Electrons at fillings 1/7, 1/3 and 1/2 of a Landau level that is 90% n = 1 and 10% n = 0, near a stronger dielectric

Spin-polarized electrons on the infinite plane are confined to a Landau level that is 90% n = 1 and 10% n = 0, with ν particles per flux quantum. Lengths are in magnetic lengths ℓ, and energies in e²/ℓ. A half-space with 3 times the host's permittivity begins at distance 0.8, which gives each unit charge an image −0.5. The pair potential is v(r) = 1/r − 0.5/√(r² + 2.56), with transform v̂(k) = 2π(1 − 0.5 exp(−1.6k))/k. The level's form factor is F = 1 − (9/20)x, with x = k². We bound ε, the least interaction energy per particle less the uniform mean field, in this projected model.

Bounds are rounded outwards: lower ones and their terms down, and upper ones (the trial states' energies) up. Gaps and percentages come from the printed numbers.

The guiding centres Rⱼ have a structure factor s = ⟨|Σⱼ exp(ik·Rⱼ)|²⟩/N ≥ 0, averaged over angles and without the mean density's peak. Write x = k² and [f] = ∫s f exp(−x/2) dx. A particle has on average aₘ = 2ν − 2(−1)ᵐ + [Lₘ] ≥ 0 partners of relative angular momentum m, with Laguerre's Lₘ(x). The statistics make aₘ = 0 for even m. With U = (1 − (9/20)x)² v̂/(4π), ε = ε₀ + [U]/2, where ε₀ = −½∫U exp(−x/2) dx = −0.34483, rounded down. Since s ≥ 0, any W ≤ U has [W] ≤ [U]. A certificate is a W whose moment the constraints bound from below. Interval arithmetic proves each inequality for all x > 0.

Those are the pair constraints. For three-fermion operators O, ⟨O†O + OO†⟩ ≥ 0 gives matrix conditions on the same unknowns. T2 is for a pair with odd m and a hole with angular momentum j about it, up to some m + j. Its diagonal is aₘ/4 + [ψ] ≥ 1, where ψ = 2(i!/(i + l)!) xˡ Lᵢ⁽ˡ⁾(x)² exp(−x/2), i = min(m, j) and l = |m − j|. T1 is for three particles, up to some total angular momentum, and starts with 3a₁ + a₃ ≥ 16 − 16/(3ν).

ν = 1/7.
W = 0.2333L₀ + 0.1037L₁ + 0.1298L₂ + 0.0383L₃ + 0.0133L₄ + 0.0043L₅ = 0.5227 − 0.5529x + 0.3675x²/2 − 0.1345x³/6 + 0.0348x⁴/24 − 0.0043x⁵/120 ≤ U

x | 0.5 | 1.3 | 2 | 5.1 | 7 | 13.1
U | 0.3562 | 0.0694 | 0.0034 | 0.3663 | 0.8672 | 3.305
W | 0.2895 | 0.0692 | −0.0054 | 0.3660 | 0.8464 | 3.297

So [W] = 0.4602 − 1.0454ν + 0.1037a₁ + 0.0383a₃ + 0.0043a₅, and ε ≥ −0.34483 + 0.15542 = −0.18941.

ν = 1/3. Use T2 for m = 1 and j = 2, with ψ = x(2 − x)² exp(−x/2). The optimum with pair constraints alone violates it, with a₁/4 + [ψ] = 0.767.
W = 0.1044L₀ + 0.02825L₁ + 0.0721L₂ + 0.0057L₃ + 0.023ψ = 0.21045 − 0.18955x + 0.0892x²/2 − 0.0057x³/6 + 0.023ψ ≤ U

x | 0.5 | 1 | 2.3 | 4 | 5.6 | 7 | 12.3
U | 0.3562 | 0.1360 | 0.0004 | 0.1567 | 0.4826 | 0.8672 | 2.927
W | 0.1469 | 0.0785 | 0.0004 | 0.1549 | 0.4823 | 0.8647 | 2.923

So [W] = 0.3081 − 0.4209ν + 0.0225a₁ + 0.0057a₃ + 0.023(a₁/4 + [ψ] − 1), and ε ≥ −0.34483 + 0.08390 = −0.26093.

ν = 1/2. Use T2 for m = 1 and j = 2, with ψ = x(2 − x)² exp(−x/2). The optimum with pair constraints alone violates it, with a₁/4 + [ψ] = 0.754.
W = 0.129L₀ + 0.038L₁ + 0.084L₂ + 0.012L₃ + 0.008ψ = 0.263 − 0.242x + 0.12x²/2 − 0.012x³/6 + 0.008ψ ≤ U

x | 0.5 | 1 | 2.1 | 4 | 7.5 | 10 | 15
U | 0.3562 | 0.1360 | 0.0010 | 0.1567 | 1.023 | 1.931 | 4.264
W | 0.1638 | 0.0839 | 0.0009 | 0.1443 | 1.022 | 1.877 | 3.394

So [W] = 0.135 + 0.008(a₁/4 + [ψ] − 1) + 0.012(3a₁ + a₃ − 16/3), and ε ≥ −0.34483 + 0.06750 = −0.27733.

Upper bounds come from Hartree–Fock states. Uniform occupation gives νε₀, and each density wave adds its direct energy less its exchange.

State | ν = 1/7 | ν = 1/3 | ν = 1/2
uniform occupation | −0.0492 | −0.1149 | −0.1724
stripes | −0.1496 (period 5.7) | −0.2158 (period 4.7) | −0.2509 (period 4.6)
triangular Wigner crystal | −0.1761 | −0.2301 | −0.2511
triangular crystal of 2-particle bubbles | −0.1032 | −0.2157 | −0.2544
triangular crystal of 3-particle bubbles | – | −0.1845 | −0.2462

Optimized lower bounds follow, first from the pair constraints up to a given m, and last with one group of them left out.

Constraints | ν = 1/7 | ν = 1/3 | ν = 1/2 | Time
s ≥ 0 alone | −0.3449 | −0.3449 | −0.3449 | –
m ≤ 1 | −0.3449 | −0.3449 | −0.3449 | 0.04 s
m ≤ 3 | −0.2069 | −0.2643 | −0.2885 | 0.07 s
m ≤ 5 | −0.1892 | −0.2643 | −0.2849 | 0.05 s
m ≤ 7 | −0.1843 | −0.2643 | −0.2849 | 0.09 s
m ≤ 11 | −0.1826 | −0.2627 | −0.2836 | 0.09 s
m ≤ 15 | −0.1826 | −0.2620 | −0.2833 | 0.1 s
m ≤ 19 | −0.1825 | −0.2620 | −0.2832 | 0.1 s
pairs and T1 to 15 | −0.1825 | −0.2620 | −0.2736 | 0.2 s
pairs and T2 to 4 | −0.1825 | −0.2588 | −0.2813 | 0.2 s
pairs and T2 to 10 | −0.1825 | −0.2498 | −0.2738 | 0.3 s
pairs and T1 to 15 and T2 to 16 | −0.1824 | −0.2482 | −0.2709 | 1.3 s
m ≤ 19 without the statistics' zeros | −0.1825 | −0.2637 | −0.2882 | –
m ≤ 19 without aₘ ≥ 0 | −0.2392 | −0.2627 | −0.2832 | –

With gaps relative to the best trial state's gain over uniform occupation:
At ν = 1/7, −0.1824 ≤ ε ≤ −0.1761 (5.0%); T1 and T2 close 1.6% of the gap that pairs leave.
At ν = 1/3, −0.2482 ≤ ε ≤ −0.2301 (16%); T1 and T2 close 43% of the gap that pairs leave.
At ν = 1/2, −0.2709 ≤ ε ≤ −0.2544 (20%); T1 and T2 close 43% of the gap that pairs leave.

The first amplitudes at the relaxations' optima are uncertified, and 0 means under 0.0005.

m | 1 | 3 | 5 | 7
pseudopotential Vₘ | 0.282 | 0.184 | 0.126 | 0.102
ν = 1/7: aₘ with pair constraints | 0 | 0 | 0 | 0
with T1 and T2 | 0 | 0 | 0 | 0
in the best trial state | 0 | 0.01 | 0.10 | 0.39
ν = 1/3: aₘ with pair constraints | 0.12 | 0 | 5.11 | 1.19
with T1 and T2 | 0.03 | 1.34 | 2.52 | 1.38
in the best trial state | 0.28 | 1.40 | 2.08 | 1.52
ν = 1/2: aₘ with pair constraints | 1.20 | 0.66 | 5.03 | 1.89
with T1 and T2 | 1.21 | 1.70 | 2.57 | 1.75
in the best trial state | 1.45 | 1.64 | 2.28 | 2.47